Bazley's bounds for two anyons with statistics parameter 3/4 in a trap, with van der Waals repulsion

Two anyons in a plane gain the phase exp(iπα), α = 3/4, on exchange, and their wavefunction vanishes at contact. They have H = ½(p₁² + p₂² + r₁² + r₂²) + V in oscillator units, with V = 200/r⁶ at distance r. E is the second level with relative angular momentum α and an unexcited centre of mass.

Bounds are rounded outwards (lower ones down, upper ones up). Gaps come from the printed numbers.

Write the state as f(r) times the free r^(3/4) exp(−r²/4). On f, H = 11/4 + K + V, and means ⟨…⟩ have the weight r^(5/2) exp(−r²/2). Here Krᵏ = k rᵏ − k(k + 3/2) rᵏ⁻², so Kr² = −7 + 2r². ⟨Krᵏ⟩ = 0 gives ⟨r²⟩ = 7/2, ⟨r⁴⟩ = 77/4, ⟨r⁶⟩ = 1155/8, ⟨r⁸⟩ = 21945/16 and ⟨r¹⁰⟩ = 504735/32.

K has eigenfunctions f₀ = 1 and f₁ = 1 − (2/7)r², at 0 and 2, and ⟨f₁²⟩ = ⟨1 − (4/7)r² + (4/49)r⁴⟩ = 1 − 2 + 11/7 = 4/7. If P projects on the first n, Schwarz's inequality gives Bazley's V ≥ P(PV⁻¹P)⁻¹P. K plus this smaller operator is an n × n matrix with all other levels untouched, so its levels are lower bounds. V⁻¹ = r⁶/200 needs
⟨f₀|r⁶|f₀⟩ = ⟨r⁶⟩ = 1155/8
⟨f₀|r⁶|f₁⟩ = ⟨r⁶ − (2/7)r⁸⟩ = 1155/8 − 3135/8 = −495/2
⟨f₁|r⁶|f₁⟩ = ⟨r⁶ − (4/7)r⁸ + (4/49)r¹⁰⟩ = 1155/8 − 3135/4 + 72105/56 = 9075/14.
Normalized, V⁻¹ ≈ [[0.7219, −1.637], [−1.637, 5.672]], which is inverted before rounding.
For n = 2, inverting and adding K gives [[4.010, 1.157], [1.157, 2.510]], with second eigenvalue 3.26 + √(0.75² + 1.157²) ≈ 4.639. Merging all its eigenvalues, 1.881 and 4.639, with the untouched 4, 6, … leaves E − 11/4 ≥ 4.000.

Against the weight's r^(5/2), ⟨r⁻⁶⟩ diverges, so first-order theory gives no upper bound. Here are the bounds on E − 11/4, with gaps relative to V's shift of this level, about 2.52.
n | lower | below the final upper bound
2 | 4.000 | 20%
3 | 4.025 | 19%
4 | 4.116 | 16%
8 | 4.485 | 1.2%
16 | 4.5098 | 0.21%
32 | 4.51492 | 0.0067%
Inner projections and Rayleigh–Ritz on 24 powers of r, odd ones included and the trial ones starting at r² (0.25 s), give 4.515071 ≤ E − 11/4 ≤ 4.515088. Altogether 7.265071 ≤ E ≤ 7.265088.